Ising model on the triangular bilayer, with J₁, J₁′, J₂, J₃ and J₄′

The infinite triangular bilayer consists of the integer points (x, y, z) with z = 0 or 1, with metric R² = x² + xy + y² + z². Each site has a spin σ = ±1, and H = Σ J σᵢσⱼ, counting each pair once, with couplings labelled by symmetry class.

class | R² | example | pairs per site
1 | 1 | (0,0,0) to (1,0,0), Δz = 0 | 3
1′ | 1 | (0,0,0) to (0,0,1), Δz = ±1 | 1/2
2 | 2 | (0,0,0) to (1,0,1) | 3
3 | 3 | (0,0,0) to (1,1,0) | 3
4′ | 4 | (0,0,0) to (1,1,1), Δz = ±1 | 3

Bound the ground-state energy per site, E₀, for (J₁, J₁′, J₂, J₃, J₄′) = (−5, 2, 3, 3, −2), (5, 5, 2, 1, −2), (12, 10, −6, −4, −3), (3, 3, −1, −1, 1) and (3, 1, −1, 1, 1).

With spatial averages C = ⟨σᵢσⱼ⟩, the energy per site is E = 3J₁C₁ + (1/2)J₁′C₁′ + 3J₂C₂ + 3J₃C₃ + 3J₄′C₄′. An inequality that holds in every state of a small cluster can be averaged over all the cluster's symmetry images. That makes it a linear constraint on these moments in any configuration, periodic or not. Below, a, b, c, … are the values on a cluster's sites, in order, and brackets give the classes of their pairs. Each step adds a constraint that the last optimum violates, and minimizes E again. The steps were picked from a wider search, with the final certificate known.

For (−5, 2, 3, 3, −2), E = −15C₁ + C₁′ + 9C₂ + 9C₃ − 6C₄′. Term by term, E ≥ −40 at the moments (C₁, C₁′, C₂, C₃, C₄′) = (1, −1, −1, −1, 1).
On the triangle a (0,0,0), b (1,0,0), c (1,1,0) [ab, bc in class 1; ac in 3], ⟨(a−b+c)²⟩ = 3 − 4C₁ + 2C₃ ≥ 1, as the sum is odd, so L₁ = 1 − 2C₁ + C₃ ≥ 0. It was −2 at the last optimum; now linear programming gives E ≥ −25 at (0, −1, −1, −1, 1).
On the triangle a (0,0,0), b (1,0,0), c (1,1,1) [ab in 1; bc in 2; ac in 4′], (b+c−a)² ≥ 1 gives L₂ = 1 − C₁ + C₂ − C₄′ ≥ 0. It was −1; now E ≥ −19 at (0, −1, −1, −1, 0).
On (2,0,0), (0,1,0), (1,2,0) [all pairs in class 3], (a+b+c)² ≥ 1 gives L₃ = 1 + 3C₃ ≥ 0. It was −2; now E ≥ −16 at (1/3, −1, −1, −1/3, −1/3).
On (0,0,0), (1,1,0), (1,0,1) [ac, bc in 2; ab in 3], (a+b+c)² ≥ 1 gives L₄ = 1 + 2C₂ + C₃ ≥ 0. It was −4/3; now E ≥ −14 at (1/3, −1, −1/3, −1/3, 1/3).
The certificate is E + 14 = (9/2)L₁ + 6L₂ + L₃ + (3/2)L₄ + (1 + C₁′), in which no term is negative. From above, a search of periodic cells suggests σ = −1 only where y + 2z ≡ 0, 1 mod 4 (8-site cell). Per cell 8 of 24, 4 of 4, 16 of 24, 16 of 24 and 8 of 24 pairs are antiparallel, which matches the optimum, so E₀ = −14.
Relative to the ordering energy (a uniformly random configuration’s energy minus this one’s), 14, the gap went 186%, 79%, 36%, 14%, 0, and dropping one constraint reopens it to 43% (L₁), 57% (L₂), 14% (L₃) or 14% (L₄). For general couplings the multipliers are (3J₄′ − 3J₁)/2 on L₁, −3J₄′ on L₂, (J₁ − J₂ + 2J₃ − 2J₄′)/2 on L₃, (3J₂ + 3J₄′)/2 on L₄ and J₁′/2 on (1 + C₁′). Varying J₁′ alone, the proof holds for J₁′ ≥ 0.

For (5, 5, 2, 1, −2), E = 15C₁ + (5/2)C₁′ + 6C₂ + 3C₃ − 6C₄′. With L₁ to L₄, E ≥ −53/2 at (−1, −1, −1, 1, 1).
On (0,0,0), (1,0,0), (0,1,0) [all pairs in class 1], (a+b+c)² ≥ 1 gives L₅ = 1 + 3C₁ ≥ 0. It was −2; now E ≥ −33/2 at (−1/3, −1, −1/3, −1/3, 1).
On (0,1,0), (1,2,0), (2,0,1) [ab in 3; ac, bc in 4′], (a+b−c)² ≥ 1 gives L₆ = 1 + C₃ − 2C₄′ ≥ 0. It was −4/3; now E ≥ −29/2 at (−1/3, −1, −2/3, 1/3, 2/3).
On (0,0,0), (0,1,0), (1,0,1) [ab in 1; ac, bc in 2], (a+b+c)² ≥ 1 gives L₇ = 1 + C₁ + 2C₂ ≥ 0. It was −2/3; now E ≥ −25/2 at (−1/3, −1, −1/3, −1/3, 1/3).
On (0,0,0), (1,0,0), (0,0,1) [ab in 1; ac in 1′; bc in 2], (a+b+c)² ≥ 1 gives L₈ = 1 + C₁ + C₁′ + C₂ ≥ 0. It was −2/3; now E ≥ −65/6 at (−1/3, −1/3, −1/3, −1/3, 1/3).
On a (0,0,0), b (1,0,0), c (0,1,0), d (0,0,1), e (1,0,1) [ab, ac, bc, de in 1; ad, be in 1′; ae, bd, cd, ce in 2], ⟨(a+b+c+d+e)²⟩ = 5 + 8C₁ + 4C₁′ + 8C₂ ≥ 1, so L₉ = 1 + 2C₁ + C₁′ + 2C₂ ≥ 0. It was −2/3; now E ≥ −55/6 at (−1/3, 1/3, −1/3, −1/3, 1/3).
The certificate is E + 55/6 = (19/6)L₅ + 3L₆ + (1/2)L₇ + (5/2)L₉. Take σ = −1 only where x − y + 3z ≡ 0, 1, 3 mod 6 (12-site cell). Per cell 24 of 36, 2 of 6, 24 of 36, 8 of 36 and 4 of 36 pairs are antiparallel, and the moments are (−1/3, 1/3, −1/3, 5/9, 7/9), so E₀ = −55/6.
Relative to the ordering energy, 55/6, the gap went 189%, 80%, 58%, 36%, 18%, 0, and dropping one constraint reopens it to 69% (L₅), 44% (L₆), 3.6% (L₇) or 18% (L₉). The simpler choice of σ = −1 only where y + z ≡ 0 mod 2 (4-site cell) has moments (−1/3, −1, 1/3, −1/3, 1/3), so the certificate's nonzero term is L₇ = 4/3, and it lies (1/2)·(4/3) = 2/3 above the lower bound.

For (12, 10, −6, −4, −3), E = 36C₁ + 5C₁′ − 18C₂ − 12C₃ − 9C₄′. With L₁ to L₉, E ≥ −56 at (−1/3, −1, 1, 1, 1).
On the sites of L₇, (a+b−c)² ≥ 1 gives L₁₀ = 1 + C₁ − 2C₂ ≥ 0. It was −4/3; now E ≥ −44 at (−1/3, −1, 1/3, 1, 1).
On (0,0,0), (1,1,0), (0,0,1) [ac in 1′; ab in 3; bc in 4′], (a−b+c)² ≥ 1 gives L₁₁ = 1 + C₁′ − C₃ − C₄′ ≥ 0. It was −2; now E ≥ −34 at (−1/3, 1, 1/3, 1, 1).
On the sites of L₈, (a+b−c)² ≥ 1 gives L₁₂ = 1 + C₁ − C₁′ − C₂ ≥ 0. It was −2/3; now E ≥ −94/3 at (−1/3, 1/3, 1/3, 1, 1/3).
On the sites of L₉, ⟨(a+b+c−d−e)²⟩ = 5 + 8C₁ − 4C₁′ − 8C₂ ≥ 1, so L₁₃ = 1 + 2C₁ − C₁′ − 2C₂ ≥ 0. It was −2/3; now E ≥ −86/3 at (−1/3, −1/3, 1/3, 1, −1/3).
The certificate is E + 86/3 = (23/3)L₅ + 5L₁₀ + 9L₁₁ + 4L₁₃ + 3(1 − C₃). Take σ = +1 only where x − y + z ≡ 0 mod 3 (6-site cell). Per cell 12 of 18, 2 of 3, 6 of 18, 0 of 18 and 12 of 18 pairs are antiparallel, which matches the optimum, so E₀ = −86/3.
Relative to the ordering energy, 86/3, the gap went 95%, 53%, 19%, 9.3%, 0, and dropping one constraint reopens it to 13% (L₅), 12% (L₁₀), 53% (L₁₁) or 9.3% (L₁₃). As C₂ = 1/3 + (1/6)L₅ − (1/2)L₁₀, any configuration within ε of E₀ has 1/3 − (1/10)ε ≤ C₂ ≤ 1/3 + (1/46)ε.

For (3, 3, −1, −1, 1), E = 9C₁ + (3/2)C₁′ − 3C₂ − 3C₃ + 3C₄′. With L₁ to L₁₃, E ≥ −23/2 at (−1/3, −1, 1/3, 1, −1).
The certificate is E + 23/2 = (5/2)L₅ + (3/2)L₁₀ + (3/2)(1 + C₁′) + 3(1 − C₃) + 3(1 + C₄′). Take σ = −1 only at (0,0,0), (1,0,1), (0,1,1), with periods (1,1,0), (−1,2,0) (6-site cell). Per cell 12 of 18, 3 of 3, 6 of 18, 0 of 18 and 18 of 18 pairs are antiparallel, which matches the optimum, so E₀ = −23/2.
Relative to the ordering energy, 23/2, dropping one constraint reopens the gap to 4.3% (L₅) or 8.7% (L₁₀). The simpler choice of σ = −1 only where y + z ≡ 0 mod 2 (4-site cell) has moments (−1/3, −1, 1/3, −1/3, 1/3), so the certificate's nonzero terms are 1 − C₃ = 4/3 and 1 + C₄′ = 4/3, and it lies 3·(4/3) + 3·(4/3) = 8 above the lower bound.

For (3, 1, −1, 1, 1), E = 9C₁ + (1/2)C₁′ − 3C₂ + 3C₃ + 3C₄′. With L₁ to L₁₃, E ≥ −17/2 at (−1/3, −1, 1/3, −1/3, −1).
On the sites of L₆, (a+b+c)² ≥ 1 gives L₁₄ = 1 + C₃ + 2C₄′ ≥ 0. It was −4/3; now E ≥ −13/2 at (−1/3, −1, 1/3, −1/3, −1/3).
On the sites of L₁₁, (a+b+c)² ≥ 1 gives L₁₅ = 1 + C₁′ + C₃ + C₄′ ≥ 0. It was −2/3; now E ≥ −37/6 at (−1/3, −1/3, 1/3, −1/3, −1/3).
On a (2,−1,0), b (0,0,0), c (1,1,0), d (0,0,1), e (1,1,1) [bd, ce in 1′; ab, ac, bc, de in 3; ad, ae, be, cd in 4′], ⟨(a+b+c+d+e)²⟩ = 5 + 4C₁′ + 8C₃ + 8C₄′ ≥ 1, so L₁₆ = 1 + C₁′ + 2C₃ + 2C₄′ ≥ 0. It was −2/3; now E ≥ −31/6 at (−1/3, −1/3, 1/3, −1/3, 0).
On a cluster of 18 sites, optimized weights (not listed), checked on all 2¹⁸ states, give L₁₇ = 103 + 126C₁ − 144C₂ + 111C₃ + 96C₄′ ≥ 0. It was −24; now E ≥ −89/18 at (−1/3, −5/9, 1/3, 5/9, −7/9).
The certificate is E + 89/18 = (31/14)L₅ + (5/14)L₁₀ + (5/21)L₁₄ + (1/2)L₁₆ + (1/63)L₁₇. Take σ = −1 only at (0,0,0), (2,0,0), (0,1,0), (1,1,0), (1,2,0), (0,0,1), (1,0,1), (2,1,1), (0,2,1), with periods (3,0,0), (0,3,0) (18-site cell). Per cell 36 of 54, 7 of 9, 18 of 54, 12 of 54 and 48 of 54 pairs are antiparallel, which matches the optimum, so E₀ = −89/18.
Relative to the ordering energy, 89/18, the gap went 72%, 31%, 25%, 4.5%, 0, and dropping one constraint reopens it to 20% (L₅), 2.8% (L₁₀), 1.2% (L₁₄), 2.2% (L₁₆) or 4.5% (L₁₇). As C₄′ = −7/9 + (1/7)L₅ + (4/7)L₁₀ + (37/42)L₁₄ − (1/126)L₁₇, any configuration within ε of E₀ has −7/9 − (1/2)ε ≤ C₄′ ≤ −7/9 + (37/10)ε.

The searches whose results were kept took 3 s.